Bounds on the pair-binding energy of a seven-site cluster with 12 bonds in the attractive Hubbard model

The seven sites have one orbital each, and the 12 bonds are 1–2–3–4–5, 6–7, 1–5, 1–6, 1–7, 2–6, 2–7, 3–6 and 3–7. The Hamiltonian is H = −t Σ hᵢⱼ + U Σ nᵢ↑nᵢ↓, where hᵢⱼ = Σσ (c†ᵢσ cⱼσ + h.c.) hops along a bond. Here t = 1 and U = −2, so energies are in units of t.

E(N) is the lowest energy of this finite lattice model with N electrons and any spin. We bound Δ = E(8) + E(6) − 2E(7).

Bounds are rounded outwards (lower ones down, upper ones up). Differences and percentages come from the printed numbers.

The one-electron levels are −3.764, −1.125, −0.618, 1 (twice), 1.618 and 1.889, so seven free electrons leave an open shell, with one in the two orbitals at 1.

energy | N = 6 | N = 7 | N = 8 | second difference
free electrons | −11.014 | −10.014 | −9.014 | 0.000
least interaction energy | −6 | −6 | −8 | −2
best determinant found (upper bounds) | −13.981 | −13.584 | −14.044 | −0.857
Lanczos vector (upper bounds) | −14.260 | −13.810 | −14.596 | −1.236

The Lanczos vectors have spins 0, 1/2 and 0. To prove Δ < 0, a lower bound on E(7) must exceed the mean of its neighbours' upper bounds, −14.428. For each N we minimize ⟨H⟩ over moments for which ⟨A†B⟩ is a positive semidefinite matrix and ⟨A†(Σnᵢ − N)⟩ = 0, averaging over the 12 permutations of the sites that preserve H, and verify the dual solution in interval arithmetic. For N = 7 every multiplet has a member with total Sᶻ = ½, so that is fixed too. Rung 0 draws A and B from 1, cᵢσ, nᵢ, nᵢ↑nᵢ↓, cᵢ↑cᵢ↓ and the spins Sᵢ, and each later rung adds a family, all together with adjoints, spin-rotated images and i ↔ j.

rung | added | most moments | seconds | E(6) ≥ | E(7) ≥ | E(8) ≥ | Δ ≥ | Δ ≤
0 | – | 91 | 0.1 | −17.015 | −16.015 | −17.015 | −6.410 | 3.174
1 | nᵢ↓cᵢ↑ on the 7 sites | 127 | 0.1 | −14.410 | −14.197 | −15.031 | −1.821 | −0.462
2 | c†ⱼ↓cᵢ↑cᵢ↓ on the 12 bonds | 272 | 0.4 | −14.381 | −14.088 | −14.936 | −1.697 | −0.680
3 | nᵢcⱼ↑ on the 12 bonds | 470 | 0.7 | −14.295 | −13.885 | −14.653 | −1.328 | −1.086
4 | c†c and cc on all 21 pairs (the D, Q and G conditions) | 675 | 1.5 | −14.274 | −13.837 | −14.621 | −1.275 | −1.182
5 | c†ₖ↓cᵢ↑cᵢ↓ on the 9 pairs i, k two bonds apart | 835 | 2.2 | −14.268 | −13.826 | −14.610 | −1.258 | −1.204
6 | nᵢcₖ↑ on the 9 pairs i, k two bonds apart | 913 | 4.6 | −14.266 | −13.822 | −14.607 | −1.253 | −1.212
7 | Sᶻᵢcⱼ↑ + S⁻ᵢcⱼ↓ on the 12 bonds | 1249 | 5.8 | −14.263 | −13.818 | −14.604 | −1.247 | −1.220

Rung 1 is the first to prove Δ < 0, so no chemical potential makes N = 7 the ground state. Moving one electron between two separate copies that hold 7 each lowers their total energy by 1.220 to 1.247. Rung 3 shows that the determinants' −0.857 is too high. The last brackets on the three energies are 0.003, 0.008 and 0.008 wide, which makes that on Δ 0.027 wide, or 2.2% of the trial states' |Δ|.

Rung 7 gives these bounds when it is told less about the sector. With only the mean number fixed, it admits an equal mixture of 6 and 8 electrons, so no list of operators could prove Δ < 0.

rung 7 with | E(6) ≥ | E(7) ≥ | E(8) ≥ | Δ ≥ | Δ ≤
no condition on Sᶻ | −14.263 | −14.194 | −14.604 | −1.247 | −0.468
only ⟨Σnᵢ⟩ = N | −14.263 | −14.437 | −14.604 | −1.247 | 0.018

These are some of the last rung's uncertified moments, with the symmetry-averaged trial states' in brackets.

moment | N = 6 | N = 7 | N = 8
⟨n₁⟩ | 1.063 (1.063) | 1.045 (1.040) | 1.037 (1.036)
⟨n₂⟩ | 0.467 (0.467) | 0.811 (0.820) | 1.152 (1.153)
⟨n₄⟩ | 1.236 (1.237) | 1.240 (1.230) | 1.235 (1.235)
Σ⟨nᵢ↑nᵢ↓⟩ | 1.786 (1.782) | 2.105 (2.087) | 2.976 (2.966)

Around other electron numbers, rung 7 gives:

N | E(N) ≥ | E(N) ≤ | Δ ≥ | trial Δ | Δ ≤
3 | −9.213 | −9.212 | – | – | –
4 | −11.444 | −11.442 | 1.166 | 1.170 | 1.174
5 | −12.505 | −12.502 | −0.703 | −0.698 | −0.692
6 | −14.263 | −14.260 | 2.197 | 2.208 | 2.214
7 | −13.818 | −13.810 | −1.247 | −1.236 | −1.220
8 | −14.604 | −14.596 | 1.195 | 1.218 | 1.234
9 | −14.179 | −14.164 | −1.183 | −1.171 | −1.141
10 | −14.907 | −14.903 | 1.275 | 1.291 | 1.299
11 | −14.352 | −14.351 | – | – | –